Order of two Bloch levels at k = (1/2, 1/2, 0) in a body-centred tetragonal lattice with space group I4/mcm

A particle in the infinite continuum has H = −∇² + V, with

V = 3 C₁ + C₂ − 1.5 C₃
C₁ = cos x cos y
C₂ = cos 2z
C₃ = sin 2x sin y cos z − sin x sin 2y cos z

The coordinates are the phases bᵢ·r of the conventional cell's reciprocal basis, so ∇² = ∂x² + ∂y² + 1.5∂z², with energies in units of ħ²b₁²/2m. Reciprocal vectors G = (h, j, l) have integer entries with h + j + l even, and |G|² = h² + j² + 1.5l².

At Bloch vector k = (1/2, 1/2, 0), sector A is even under (x, y, z) → (−y, −x, z + π), (y, x, z + π) and (−y, −x, −z + π). Sector B is even under (y, x, z + π) and (x, y, −z), and odd under (−y, −x, z + π). Bound their lowest levels, E_A and E_B, and Δ = E_B − E_A.

Bounds and percentage ranges are rounded outwards (lower limits down, upper ones up), and each term in a sum's upper bound is rounded up. Percentages, and bounds on Δ for this V, come from the printed numbers.

Term by term V ≥ −(3×1 + 1×1 + 1.5×2) = −7, and subdividing the cell proves V ≥ v = −4.01.

Sector A has symmetrized waves of kinetic energy 0.5, 2.5, 4, …, of which seven are needed.

function | kinetic energy t | mean square
f₁ = cos(x/2 + y/2) | 0.5 | 1/2
f₂ = cos(3x/2 − y/2) + cos(x/2 − 3y/2) | 2.5 | 1
f₃ = cos(3x/2 + y/2) cos z − cos(x/2 + 3y/2) cos z | 4 | 1/2
f₄ = cos(3x/2 + 3y/2) | 4.5 | 1/2
f₅ = cos(x/2 + y/2) cos 2z | 6.5 | 1/4
f₆ = cos(5x/2 − y/2) cos z − cos(x/2 − 5y/2) cos z | 8 | 1/2
f₇ = cos(5x/2 + 3y/2) cos z − cos(3x/2 + 5y/2) cos z | 10 | 1/2

C₁f₁ = (1/4) f₁ + (1/4) f₂ + (1/4) f₄
C₂f₁ = f₅
C₃f₁ = −(1/4) f₃ + (1/4) f₆ − (1/4) f₇
Vf₁ = 0.75 f₁ + 0.75 f₂ + 0.375 f₃ + 0.75 f₄ + f₅ − 0.375 f₆ + 0.375 f₇

So f₁ has energy θ = 0.5 + 0.75 = 1.25, and squared couplings (after normalization) w₂ = 0.75²×2 = 1.125, w₃ = 0.375² = 0.140625, w₄ = 0.75² = 0.5625, w₅ = 1²/2 = 0.5, w₆ = 0.375² = 0.140625 and w₇ = 0.375² = 0.140625. Orthogonal to f₁, H ≥ t + v ≥ 2.5 − 4.01 = −1.51. By the Schur complement, any E below −1.51 with Σ w/(t + v − E) ≤ θ − E is a lower bound. At E = −1.93 the sum is 1.125/0.42 + 0.140625/1.92 + 0.5625/2.42 + 0.5/4.42 + 0.140625/5.92 + 0.140625/7.92 ≤ 2.679 + 0.074 + 0.233 + 0.114 + 0.024 + 0.018 = 3.142, and θ − E = 3.18, so E_A ≥ −1.93. Temple's inequality gives nothing from f₁, since −1.51, the bound on the sector's second level, doesn't exceed θ. V averages 0.75 in f₂, so f₁ + u f₂ has energy (1.25 + 3 u + 6.5 u²)/(1 + 2 u²), and u = −0.31 gives E_A ≤ 0.80.

Sector B starts at t = 0.5, 2, 2.5, …, of which eight are needed.

function | t | mean square
g₁ = sin(x/2 + y/2) | 0.5 | 1/2
g₂ = sin(3x/2 − y/2) − sin(x/2 − 3y/2) | 2.5 | 1
g₃ = sin(3x/2 + y/2) cos z − sin(x/2 + 3y/2) cos z | 4 | 1/2
g₄ = sin(3x/2 + 3y/2) | 4.5 | 1/2
g₅ = sin(3x/2 − 3y/2) cos z | 6 | 1/4
g₆ = sin(x/2 + y/2) cos 2z | 6.5 | 1/4
g₇ = sin(5x/2 − y/2) cos z + sin(x/2 − 5y/2) cos z | 8 | 1/2
g₈ = sin(5x/2 + 3y/2) cos z − sin(3x/2 + 5y/2) cos z | 10 | 1/2

C₁g₁ = −(1/4) g₁ + (1/4) g₂ + (1/4) g₄
C₂g₁ = g₆
C₃g₁ = (1/4) g₃ − (1/2) g₅ + (1/4) g₇ − (1/4) g₈
Vg₁ = −0.75 g₁ + 0.75 g₂ − 0.375 g₃ + 0.75 g₄ + 0.75 g₅ + g₆ − 0.375 g₇ + 0.375 g₈

Here θ = 0.5 − 0.75 = −0.25, and w₂ = 0.75²×2 = 1.125, w₃ = 0.375² = 0.140625, w₄ = 0.75² = 0.5625, w₅ = 0.75²/2 = 0.28125, w₆ = 1²/2 = 0.5, w₇ = 0.375² = 0.140625 and w₈ = 0.375² = 0.140625. E must stay below 2 − 4.01 = −2.01. At E = −2.26 the sum is 1.125/0.75 + 0.140625/2.25 + 0.5625/2.75 + 0.28125/4.25 + 0.5/4.75 + 0.140625/6.25 + 0.140625/8.25 ≤ 1.500 + 0.063 + 0.205 + 0.067 + 0.106 + 0.023 + 0.018 = 1.982, and θ − E = 2.01, so E_B ≥ −2.26. Temple fails, as −2.01 ≤ θ. V averages −0.75 in g₂, so g₁ + u g₂ has energy (−0.25 + 3 u + 3.5 u²)/(1 + 2 u²), and u = −0.31 gives E_B ≤ −0.70.

So far −3.06 ≤ Δ ≤ 1.23, which leaves the order open. Now let P project on a sector's n functions of least kinetic energy, listed above or not. Ritz's upper bound ignores the rest. Schur's lower bound keeps the couplings to them, but lowers V to −4.01 among them. Aronszajn's lowers W = V + 4.01 ≥ 0 to WP(PWP)⁻¹PW, and also bounds the second level, which Temple's inequality needs.

sector | n | Ritz (upper) | Schur | Aronszajn | Temple | (upper − best lower)/splitting | time
A | 1 | 1.25 | −1.93 | −1.67 | no bound | 212% | 4 ms
A | 3 | 0.70 | −0.25 | −0.14 | −4.40 | 61% | 4 ms
A | 7 | 0.433 | 0.351 | 0.358 | 0.268 | 5.4% | 4 ms
A | 17 | 0.3952 | 0.3884 | 0.3886 | 0.3625 | 0.48% | 5 ms
A | 39 | 0.390011 | 0.389986 | 0.389987 | 0.389766 | 0.0017% | 8 ms
B | 1 | −0.25 | −2.25 | −2.02 | no bound | 128% | 4 ms
B | 3 | −0.71 | −1.37 | −1.23 | −4.64 | 38% | 4 ms
B | 8 | −0.929 | −1.026 | −1.016 | −1.271 | 6.3% | 5 ms
B | 19 | −0.9868 | −0.9907 | −0.9905 | −1.0158 | 0.27% | 6 ms
B | 44 | −0.989802 | −0.989840 | −0.989839 | −0.990335 | 0.0027% | 10 ms
B | 100 | −0.98983477 | −0.98983484 | −0.98983484 | −0.98983639 | 5.1×10⁻⁶% | 25 ms

Hence −1.37984584 ≤ Δ ≤ −1.37982177, and B is lower. Among all the levels at this k (uncertified), E_A is band 3 and E_B is band 1.

First-order perturbation theory gives Δ = −1.5. Second order gives 1.25 − 1.125/2 − 0.140625/3.5 − 0.5625/4 − 0.5/6 − 0.140625/7.5 − 0.140625/9.5 ≈ 0.38981 for A, which is provably too low, by 0.012% to 0.015% of |Δ|. For B it gives −0.25 − 1.125/2 − 0.140625/3.5 − 0.5625/4 − 0.28125/5.5 − 0.5/6 − 0.140625/7.5 − 0.140625/9.5 ≈ −1.16133, which is provably too low, by about 12% of |Δ|.

With λV in place of V, the two unrounded second-order sums predict Δ ≈ −1.5 λ − 0.05114 λ².

λ | predicted | certified Δ
−1 | 1.45 | [1.36, 1.37]
0.25 | −0.378 | [−0.376, −0.375]
0.5 | −0.763 | [−0.739, −0.738]
1 | −1.55 | [−1.38, −1.37]
2 | −3.20 | [−2.31, −2.30]
4 | −6.82 | [−3.53, −3.52]